Temple and Schur bounds for Fe₄ as a sulfide-bridged cubane

Sites 1, 3, 4 are Fe²⁺ (s = 2); site 2 is Fe³⁺ (s = 5/2). H = Σ J Sᵢ·Sⱼ over 6 bonds (model values, cm⁻¹):
J = 300 on 2–3
J = 250 on 1–2
J = 200 on 2–4
J = 50 on 1–3, 1–4, 3–4
Bound E(S), the lowest energy of total spin S, and find the ground state's spin.

Bounds are rounded outwards (lower ones down, upper ones up), and the squared elements w and the terms of Schur's sum are rounded up. Errors and differences come from the printed numbers.

With S(…) summing spins, H is H₀ = 50 S₁·S₄ + 50 S(1,4)·S₃ + 250 S(1,3,4)·S₂ plus V = 50 S₂·S₃ − 50 S₂·S₄. If S(1,4) and S(1,3,4) have spins a and b, H₀ has Kambe's levels ε = −100 b(b+1) + 125 S(S+1) − 1543.75. Piece by piece,
  50 S₂·S₃ ≥ −50×2×(5/2 + 1) = −350
  −50 S₂·S₄ ≥ −50×(5/2)×2 = −250
So V ≥ −350 − 250 = −600.

By Weyl, a sector's nth level is at least its nth ε − 600; ρ is this bound for n = 2. Its first Kambe state has ⟨H⟩ = η ≥ E, where each bond of V adds J × projection factors × the dot product of the groups it joins. V's squared elements w to other states follow from 6j symbols, and only nonzero ones are listed. Temple gives E ≥ η − Σw/(ρ − η) if η < ρ. The Schur complement gives E ≥ L if L < ρ and Σ w/(ε − 600 − L) ≤ η − L.

S = 7/2, 18 multiplets: (a, b) = (4, 6) at ε = −3775, (3, 5) at −2575, (4, 5) at −2575, (2, 4) at −1575, …
  η = −3775 + 50×(1/3)×(−35/2) − 50×(1/3)×(−35/2) = −3775, and ρ = −3175.
  To (3, 5) at −2575: w = 50²×455/264 < 4309
  To (4, 5) at −2575: w = (2×50 + 50)²×455/792 < 12927
  Temple: E ≥ −3775 − 17236/600 ≥ −3803.8.
  Schur: L = −3802.5 works, as 4309/627.5 + 12927/627.5 ≤ 6.87 + 20.61 = 27.48 ≤ 27.5.

S = 5/2, 18 multiplets: (a, b) = (3, 5) at ε = −3450, (4, 5) at −3450, (2, 4) at −2450, (3, 4) at −2450, …
  η = −3450 + 50×(2/5)×(−15) − 50×(3/10)×(−15) = −3525. The lowest ε is degenerate, so Weyl's E ≥ −4050 stands.

S = 3/2, 15 multiplets: (a, b) = (2, 4) at ε = −3075, (3, 4) at −3075, (4, 4) at −3075, (1, 3) at −2275, …
  η = −3075 + 50×(1/2)×(−25/2) − 50×(1/4)×(−25/2) = −3231.25. The lowest ε is degenerate, so Weyl's E ≥ −3675 stands.

Diagonalization certifies −3789.5371 ≤ E(7/2) ≤ −3789.5370. Errors from that upper end, relative to η − E ≈ −3775 + 3789.537 = 14.537, with Schur and Ritz keeping the lowest Kambe states exactly:
  Weyl: ≥ −4375 (4027%)
  Temple: ≥ −3803.8 (98.1%)
  1 state: ≥ −3802.5 (89%), ≤ −3775 (100%)
  3 states: ≥ −3789.65 (0.78%), ≤ −3789.23 (2.1%)
  6 states: ≥ −3789.5381 (<0.01%), ≤ −3789.5326 (0.030%)

For other spins Weyl gives E(1/2) ≥ −3250 from (1, 3), E(9/2) ≥ −3250 from (4, 6), E(11/2) ≥ −1875 from (4, 6), and no less for the rest. That leaves S = 5/2 and 7/2 open. With every sector diagonalized, E(7/2) ≤ −3789.537 and any other spin has E ≥ −3557.56, so 7/2 is lowest, by at least 231.977 cm⁻¹.